The lowest energy per electron in the attractive Hubbard model on the kagome lattice

Spin-½ electrons move on an infinite two-dimensional lattice with sites A, B and C in each cell. Each cell's bonds, with the far end's cell offset in brackets, are A–B, A–C, B–C, B–A(1,0), C–A(0,1), B–C(1,−1). Each site has four bonds.

  H = −Σ_bonds t T_ij + Σ_sites U d_i,

with T_ij = Σ_σ (c†_iσ c_jσ + h.c.), n_i = n_i↑ + n_i↓ and d_i = n_i↑ n_i↓. Here t = 1 and U = −1. What is the least x = x_c for which H + xN ≥ 0 at every electron number N? Then −x_c is the infimum of the energy per electron.

Bounds are rounded outwards (lower ones down, upper ones up), and Lanczos's values of Δ up. Percentages come from the printed bounds.

A lower bound on x_c. A pair of energy Δ shows that x_c ≥ −Δ/2. At wave vector k the one-electron levels solve ε³ − (6 + 2 cos k₁ + 2 cos k₂ + 2 cos(k₁ − k₂))ε + 4 + 4 cos k₁ + 4 cos k₂ + 4 cos(k₁ − k₂) = 0. Apply c†_A↑ c†_A↓ + c†_B↑ c†_B↓ + c†_C↑ c†_C↓, summed over the cells R with phase exp(ik·R) at k = (0, 0), to the empty lattice. Lanczos's recursion from this state has the diagonal elements −1, −2, −2, −2.8, −722/385 and squared couplings 16, 8, 10, 6.16. Two vectors give Δ = −1.5 − √(0.25 + 16) ≤ −5.5311, and further ones −6.5980, −7.2406 and −7.4703.
A larger basis has every configuration, up to translation, that H reaches in a few steps from a pair within one site. With 135 of them, the lowest Δ is about −7.507 at k = (0, 0), −7.144 at (0, π/2), −6.223 at (0, π), −7.026 at (π/3, −π/3), −5.784 at (2π/3, −2π/3), −6.873 at (2π/3, 2π/3) and −6.463 at (π, π/2). At k = (0, 0) the proved bounds are:
steps | configurations | x_c is at least
1 | 15 | 2.7655
2 | 39 | 3.2990
3 | 81 | 3.6326
4 | 135 | 3.7536
6 | 285 | 3.8756
9 | 603 | 3.9398
11 | 885 | 3.9582
One electron at k = (0, 0) has energy at most −4.0000, so x_c ≥ 4, which is better.

An upper bound. Spread the terms of one cell of H + xN over equivalent places in a cluster operator h. The whole is then a positive sum of symmetric copies of h, so if the empty state is lowest in each, it is an exact ground state. The table has the least x for which this was proved, with each type of term's total shared equally and with the shares optimized. All sites are equivalent. Sites are named by position, so B10 is site B of cell (1,0).
row | sites | bonds | equal weights | optimized | excess over 4 | seconds
(a) | A00 B00 | 1 | 4.258 | 4.258 | 6.5% | <0.1
(b) | A00 B00 C00 | 3 | 4.177 | 4.177 | 4.4% | <0.1
(c) | A00 B00 C00 A01 | 4 | 4.498 | 4.135 | 3.4% | <0.1
(d) | A01 B01 C01 C10 A11 | 6 | 4.399 | 4.109 | 2.7% | 0.1
(e) | A01 B01 C01 A02 C10 A11 | 7 | 4.628 | 4.092 | 2.3% | 0.4
(f) | A01 B01 C01 A10 B10 C10 A11 | 9 | 4.481 | 4.080 | 2.0% | 0.8

Row (a), with sites numbered from 1 as listed, has bonds 12. At x = 4.26, take
  h = −6 T_12 − 3(d_1 + d_2)/2 + 12.78(n_1 + n_2)/2.
With 1, 2, … electrons the lowest levels are all positive: about 0.39, 0.007, 11.67, 22.56. So x_c ≤ 4.26. The table's 4.258 has a separate certificate, not shown, with less rounded coefficients.

Row (b) has bonds 12 13 23. At x = 4.18, take
  h = −6(T_12 + T_13 + T_23)/3 − 3(d_1 + d_2 + d_3)/3 + 12.54(n_1 + n_2 + n_3)/3.
The levels are all positive: about 0.18, 0.008, 5.85, 11.04, 16.90, 22.08. So x_c ≤ 4.18. The table's 4.177 has a separate certificate.

Row (c) has bonds 12 13 23 34. At x = 4.14, take
  h = −0.791 T_12 − 3.976(T_13 + T_23)/2 − 1.233 T_34 − 1.331(d_1 + d_2)/2 − 1.599 d_3 − 0.07 d_4 + 5.723(n_1 + n_2)/2 + 5.537 n_3 + 1.16 n_4.
The levels are all positive: about 0.10, 0.009, 1.31, 2.55, 5.95, 9.01, 15.86, 21.84. So x_c ≤ 4.14. The table's 4.135 has a separate certificate.

Row (d) has bonds 12 13 23 24 25 45. At x = 4.11, take
  h = −5.98(T_12 + T_23 + T_24 + T_25)/4 − 0.02(T_13 + T_45)/2 − 1.182(d_1 + d_3 + d_4 + d_5)/4 − 1.818 d_2 + 6.025(n_1 + n_3 + n_4 + n_5)/4 + 6.305 n_2.
The levels are all positive: about 0.06, 0.002, 1.43, 2.68, 4.13, 5.36, 6.81, 8.04, 15.40, 21.66. So x_c ≤ 4.11. The table's 4.109 has a separate certificate.

Row (f) is best, and equal weights reach only 4.177. Result: 4 ≤ x_c ≤ 4.08. So no larger complex can lie more than 0.08 per electron below the best of the trial states. The upper bound comes from row (f), by a separate certificate that is not shown.